Power iteration with two-sided bounds for two electrons on a triangle with a tail

The bonds ⟨ij⟩ are 1–2, 1–3, 2–3, 3–4. An up and a down electron hop with amplitude −t, and have energy U on the same site and V on bonded sites. Enclose the lowest eigenvalue E₀ for
  (a) t = 2; U = 4; V = 3
  (b) t = 3; U = 3; V = −2
  (c) t = 1; U = 3; V = 3

Bounds are rounded outwards (lower ones down, upper ones up). Percentages come from the rounded numbers as printed.

(a) Let ψ depend on the particles' sites, in the order named. No off-diagonal element is positive, so by Perron–Frobenius some ground state is nonnegative and has every symmetry. Up to the site permutation (1 2), and exchanging the electrons, the amplitudes (with their weights) are ψ₁ on [1,1] (2), ψ₂ on [1,2] (2), ψ₃ on [1,3] (4), ψ₄ on [1,4] (4), ψ₅ on [3,3] (1), ψ₆ on [3,4] (2), ψ₇ on [4,4] (1). The weight w counts the configurations that share an amplitude. H is symmetric for the squared norm Σ wψ², and ⟨H⟩ = Σ wψ(Hψ)/Σ wψ². On the amplitudes, H acts as
  (Hψ)₁ = 4ψ₁ − 4ψ₂ − 4ψ₃
  (Hψ)₂ = −4ψ₁ + 3ψ₂ − 4ψ₃
  (Hψ)₃ = −2ψ₁ − 2ψ₂ + ψ₃ − 2ψ₄ − 2ψ₅
  (Hψ)₄ = −2ψ₃ − 2ψ₄ − 2ψ₆
  (Hψ)₅ = −8ψ₃ + 4ψ₅ − 4ψ₆
  (Hψ)₆ = −4ψ₄ − 2ψ₅ + 3ψ₆ − 2ψ₇
  (Hψ)₇ = −4ψ₆ + 4ψ₇

For any positive ψ, E₀ lies between the least and the greatest ratio Hψ/ψ (Collatz–Wielandt), taken entry by entry. A well-chosen constant minus H amplifies the ground state. Apply 6 − H repeatedly, removing common factors. Each row gives valid bounds, rounded outwards, with the first entry that sets each, and the best are kept:
ψ | Hψ | least ratio | greatest ratio
(1, 1, 1, 1, 1, 1, 1) | (−4, −5, −7, −6, −8, −5, 0) | −8.0000 (ψ₅) | 0.0000 (ψ₇)
(10, 11, 13, 12, 14, 11, 6) | (−56, −59, −81, −72, −92, −55, −20) | −6.5715 (ψ₅) | −3.3333 (ψ₇)
(116, 125, 159, 144, 176, 121, 56) | (−672, −725, −963, −848, −1052, −677, −260) | −6.0567 (ψ₃) | −4.6428 (ψ₇)
The last ψ has ⟨H⟩ = (−155904 − 181250 − 612468 − 488448 − 185152 − 163834 − 14560)/(26912 + 31250 + 101124 + 82944 + 30976 + 29282 + 3136) ≤ −5.8948.

Hence −6.0567 ≤ E₀ ≤ −5.8948, a gap of 2.7% of the trial energy's depth below the best unsymmetrized configuration (at 0). Numerically (uncertified) E₀ ≈ −5.9001, so the lower bound has 97% of the slack.

(b) Now
  (Hψ)₁ = 3ψ₁ − 6ψ₂ − 6ψ₃
  (Hψ)₂ = −6ψ₁ − 2ψ₂ − 6ψ₃
  (Hψ)₃ = −3ψ₁ − 3ψ₂ − 5ψ₃ − 3ψ₄ − 3ψ₅
  (Hψ)₄ = −3ψ₃ − 3ψ₄ − 3ψ₆
  (Hψ)₅ = −12ψ₃ + 3ψ₅ − 6ψ₆
  (Hψ)₆ = −6ψ₄ − 3ψ₅ − 2ψ₆ − 3ψ₇
  (Hψ)₇ = −6ψ₆ + 3ψ₇

Apply 9 − H repeatedly:
ψ | Hψ | least ratio | greatest ratio
(1, 1, 1, 1, 1, 1, 1) | (−9, −14, −17, −9, −15, −14, −3) | −17.0000 (ψ₃) | −3.0000 (ψ₇)
(18, 23, 26, 18, 24, 23, 12) | (−240, −310, −379, −201, −378, −262, −102) | −15.7500 (ψ₅) | −8.5000 (ψ₇)
(402, 517, 613, 363, 594, 469, 210) | (−5574, −7124, −8693, −4335, −8388, −5528, −2184) | −14.1811 (ψ₃) | −10.4000 (ψ₇)
The last ψ has ⟨H⟩ = −50083744/3724796 ≤ −13.4460.

Hence −14.1811 ≤ E₀ ≤ −13.4460, a gap of 6.4% of the trial energy's depth below the best unsymmetrized configuration (at −2). Numerically E₀ ≈ −13.6030, so the lower bound has 79% of the slack.

(c) Now
  (Hψ)₁ = 3ψ₁ − 2ψ₂ − 2ψ₃
  (Hψ)₂ = −2ψ₁ + 3ψ₂ − 2ψ₃
  (Hψ)₃ = −ψ₁ − ψ₂ + 2ψ₃ − ψ₄ − ψ₅
  (Hψ)₄ = −ψ₃ − ψ₄ − ψ₆
  (Hψ)₅ = −4ψ₃ + 3ψ₅ − 2ψ₆
  (Hψ)₆ = −2ψ₄ − ψ₅ + 3ψ₆ − ψ₇
  (Hψ)₇ = −2ψ₆ + 3ψ₇

Apply 3 − H repeatedly:
ψ | Hψ | least ratio | greatest ratio
(1, 1, 1, 1, 1, 1, 1) | (−1, −1, −2, −3, −3, −1, 1) | −3.0000 (ψ₄) | 1.0000 (ψ₇)
(4, 4, 5, 6, 6, 4, 2) | (−6, −6, −10, −15, −10, −8, −2) | −2.5000 (ψ₄) | −1.0000 (ψ₇)
(18, 18, 25, 33, 28, 20, 8) | (−32, −32, −47, −78, −56, −42, −16) | −2.3637 (ψ₄) | −1.7777 (ψ₁)
(86, 86, 122, 177, 140, 102, 40) | (−158, −158, −245, −401, −272, −228, −84) | −2.2656 (ψ₄) | −1.8372 (ψ₁)
(416, 416, 611, 932, 692, 534, 204) | (−806, −806, −1234, −2077, −1436, −1158, −456) | −2.2353 (ψ₇) | −1.9375 (ψ₁)
The last ψ has ⟨H⟩ = −14423616/6750796 ≤ −2.1365.

Hence −2.2353 ≤ E₀ ≤ −2.1365, a gap of 4.6% of the trial energy's depth below the best unsymmetrized configuration (at 0). Numerically E₀ ≈ −2.1437, so the lower bound has 93% of the slack.